Temple and Schur bounds for Fe₄Cr as a cubane with a dangling site

Sites 1, 2, 3, 5 are Fe³⁺ (s = 5/2); site 4 is Cr³⁺ (s = 3/2). H = Σ J Sᵢ·Sⱼ over 7 bonds (model values, cm⁻¹):
J = 30 on 4–5
J = 25 on 2–3
J = 20 on 1–2, 1–3, 1–4, 2–4, 3–4
Bound E(S), the lowest energy of total spin S, and find the ground state's spin.

Bounds are rounded outwards (lower ones down, upper ones up), and the squared elements w and the terms of Schur's sum are rounded up. Errors and differences come from the printed numbers.

With S(…) summing spins, H is H₀ = 25 S₂·S₃ + 20 S₁·S(2,3) + 20 S(1,2,3,5)·S₄ plus V = 10 S₄·S₅. If S(2,3), S(1,2,3) and S(1,2,3,5) have spins a, b and c, H₀ has Kambe's levels ε = 2.5 a(a+1) + 10 b(b+1) − 10 c(c+1) + 10 S(S+1) − 343.75. Also 10 S₄·S₅ ≥ −10×(3/2)×(5/2 + 1) = −52.5.

By Weyl, a sector's nth level is at least its nth ε − 52.5; ρ is this bound for n = 2. Its first Kambe state has ⟨H⟩ = η ≥ E, where each bond of V adds J × projection factors × the dot product of the groups it joins. V's squared elements w to other states follow from 6j symbols, and only nonzero ones are listed. Temple gives E ≥ η − Σw/(ρ − η) if η < ρ. The Schur complement gives E ≥ L if L < ρ and Σ w/(ε − 52.5 − L) ≤ η − L.

S = 5/2, 84 multiplets: (a, b, c) = (1, 3/2, 4) at ε = −413.75, (2, 3/2, 4) at −403.75, (3, 3/2, 4) at −388.75, (4, 3/2, 4) at −368.75, …
  η = −413.75 + 10×(5/8)×(−15/2) = −460.625, and ρ = −456.25.
  To (1, 3/2, 3) at −333.75: w = 10²×2025/1792 < 113.1
  Temple: E ≥ −460.625 − 113.1/4.375 ≥ −486.48, worse than Weyl's −466.25.
  Schur: L = −462.12 works, as 113.1/75.87 ≤ 1.491 ≤ 1.495.

S = 3/2, 66 multiplets: (a, b, c) = (2, 1/2, 3) at ε = −403.75, (3, 1/2, 3) at −388.75, (1, 3/2, 3) at −383.75, (2, 3/2, 3) at −373.75, …
  η = −403.75 + 10×(5/6)×(−6) = −453.75, and ρ = −441.25.
  To (2, 1/2, 2) at −343.75: w = 10²×7/16 = 43.75
  Temple: E ≥ −453.75 − 43.75/12.5 ≥ −457.25, worse than Weyl's −456.25.
  Schur: L = −454.51 works, as 43.75/58.26 ≤ 0.751 ≤ 0.76.

Diagonalization certifies −461.7394 ≤ E(5/2) ≤ −461.7393. Errors from that upper end, relative to η − E ≈ −460.625 + 461.7393 = 1.1143, with Schur and Ritz keeping the lowest Kambe states exactly:
  Weyl: ≥ −466.25 (405%)
  Temple: ≥ −486.48 (2220%)
  1 to 10 states: ≥ −462.12 (34%), ≤ −460.625 (100%)
  17 states: ≥ −461.7460 (0.60%), ≤ −461.720 (1.7%)
Second-order perturbation theory, −460.625 − 113.1/80 ≈ −462.04, is too low by 27% of η − E.

For other spins Weyl gives E(7/2) ≥ −451.25 from (0, 5/2, 5), E(1/2) ≥ −426.25 from (2, 1/2, 2), E(9/2) ≥ −406.25 from (1, 7/2, 6), and no less for the rest. So S = 5/2 is lowest, by between −454.51 + 461.7393 = 7.2293 and −453.75 + 461.7394 = 7.9894 cm⁻¹.